Casimir inequalities for a spin-½ Heisenberg strip with four sites and two squares per cell

Each cell n ∈ ℤ has spins aₙ, bₙ, cₙ and dₙ of length ½ (ħ = 1), and

H = Σₙ [aₙ·bₙ + bₙ·dₙ + aₙ·cₙ + cₙ·dₙ + bₙ·bₙ₊₁ + dₙ·aₙ₊₁].

Bound the ground-state energy per cell, e, in exact rationals by adding angular momenta.

Bounds and percentage ranges are rounded outwards (lower ends down, upper ends up), but a fraction's decimal after ≈ is rounded to the nearest. The gap and percentages come from the printed bounds.

Averaged over n, let x = ⟨aₙ·bₙ + bₙ·dₙ⟩/2, y = ⟨aₙ·cₙ + cₙ·dₙ⟩/2, z = ⟨bₙ·bₙ₊₁⟩ and u = ⟨dₙ·aₙ₊₁⟩, so that e = 2x + 2y + z + u. A block here is two groups of spins, with one coupling inside each and one between them. The pairs in a group of total length A add up to [A(A + 1) − Σs(s + 1)]/2, and groups of lengths A ≥ B have a scalar product in [−B(A + 1), AB]. A block's lowest level, averaged over its images under the lattice's symmetries, is a linear inequality on the means, and a linear program combines these.

Single bonds give x ≥ −3/4, y ≥ −3/4, z ≥ −3/4 and u ≥ −3/4, so e ≥ −3/2 − 3/2 − 3/4 − 3/4 = −9/2 = −4.5.

Blocks of three spins:
- b₁·(a₁ + d₁) ≥ −½×(1 + 1), so x ≥ −1/2 (the last optimum had −3/4).
- c₁·(a₁ + d₁) ≥ −½×(1 + 1), so y ≥ −1/2 (was −3/4).
- d₁·(c₁ + a₂) ≥ −½×(1 + 1), so y + u ≥ −1 (was −3/2).
- b₂·(b₁ + b₃) ≥ −½×(1 + 1), so z ≥ −1/2 (was −3/4).
Then e = 2x + y + (y + u) + z ≥ −1 − 1/2 − 1 − 1/2 = −3. An optimal point is x = −1/2, y = −1/2, z = −1/2, u = −1/2.

Blocks of four spins:
- d₁·(b₁ + c₁ + a₂) ≥ −½×(3/2 + 1), so x + y + u ≥ −5/4 (was −3/2).
- b₁·(a₁ + d₁ + b₂) ≥ −½×(3/2 + 1), so 2x + z ≥ −5/4 (was −3/2).
- b₂·(b₁ + a₂ + b₃) ≥ −½×(3/2 + 1), so x + 2z ≥ −5/4 (was −3/2).
Then e = (x + y + u) + (1/3)(2x + z) + (1/3)(x + 2z) + y ≥ −5/4 − 5/12 − 5/12 − 1/2 = −31/12 ≈ −2.5833. An optimal point is x = −5/12, y = −1/2, z = −5/12, u = −1/3.

Blocks of five spins:
- b₂·(b₁ + a₂ + d₂ + b₃) ≥ −½×(2 + 1), so x + z ≥ −3/4 (was −5/6).
Then e = (x + y + u) + (x + z) + y ≥ −5/4 − 3/4 − 1/2 = −5/2 = −2.5. An optimal point is x = −1/4, y = −1/2, z = −1/2, u = −1/2. Such blocks of six gain nothing in x, y, z and u alone.

All two-group blocks of up to six among nine consecutive spins (ordered a₁, b₁, c₁, d₁, a₂, …), with 21 unknowns, stay at −5/2.

From above, take products of blocks in which two groups at full length are coupled to their least total spin. The projection theorem gives the moments, and a bond between blocks has their product. Periods of 1 and 2 cells were searched.
- Single spins, repeated every two cells: point a₁, d₁, b₂, c₂ up and b₁, c₁, a₂, d₂ down. Then x = −1/4, y = −1/4, z = −1/4 and u = −1/4, so e ≤ −3/2 = −1.5.
- Pairs: nothing lower was found.
- Up to five spins, repeated every cell: couple a₁ + d₁ (spin 1) with b₁ + c₁ (spin 1) to a singlet, so that, for example, ⟨a₁·b₁⟩ = −1/2. Then x = −1/2, y = −1/2, z = 0 and u = 0, so e ≤ −2.

Numerically, locally translation-invariant density matrices on 11 spins certify e ≥ −2.319 (1 s for the best cluster tried), and a matrix-product state of bond dimension 32 certifies e ≤ −2.278 (0.8 s). The gap between the rational bounds −5/2 and −2 is 0.500, about 22% of |e| ≈ 2.278. By the numerical bounds, the rational lower bound's own error is 36 to 45% of that gap.

The matrix-product state has x = −0.394, y = −0.464, z = −0.267 and u = −0.295 (uncertified). Its excess over −5/2 is the sum of each inequality's slack times its multiplier:

inequality | slack | multiplier | product
x + y + u ≥ −5/4 | 0.097 | 1 | 0.097
x + z ≥ −3/4 | 0.089 | 1 | 0.089
y ≥ −1/2 | 0.036 | 1 | 0.036

These products, from the rounded means, add up to 0.222.

With coupling J on the u bonds, e = 2x + 2y + z + Ju. The inequalities above give:

J | optimal x, y, z, u | e ≥
0 to 1 | −1/2, −1/2, −1/4, −1/4 | −9/4 − (1/4)J
1 to 2 | −1/4, −1/2, −1/2, −1/2 | −2 − (1/2)J
2 to 4 | −1/4, −1/4, −1/2, −3/4 | −3/2 − (3/4)J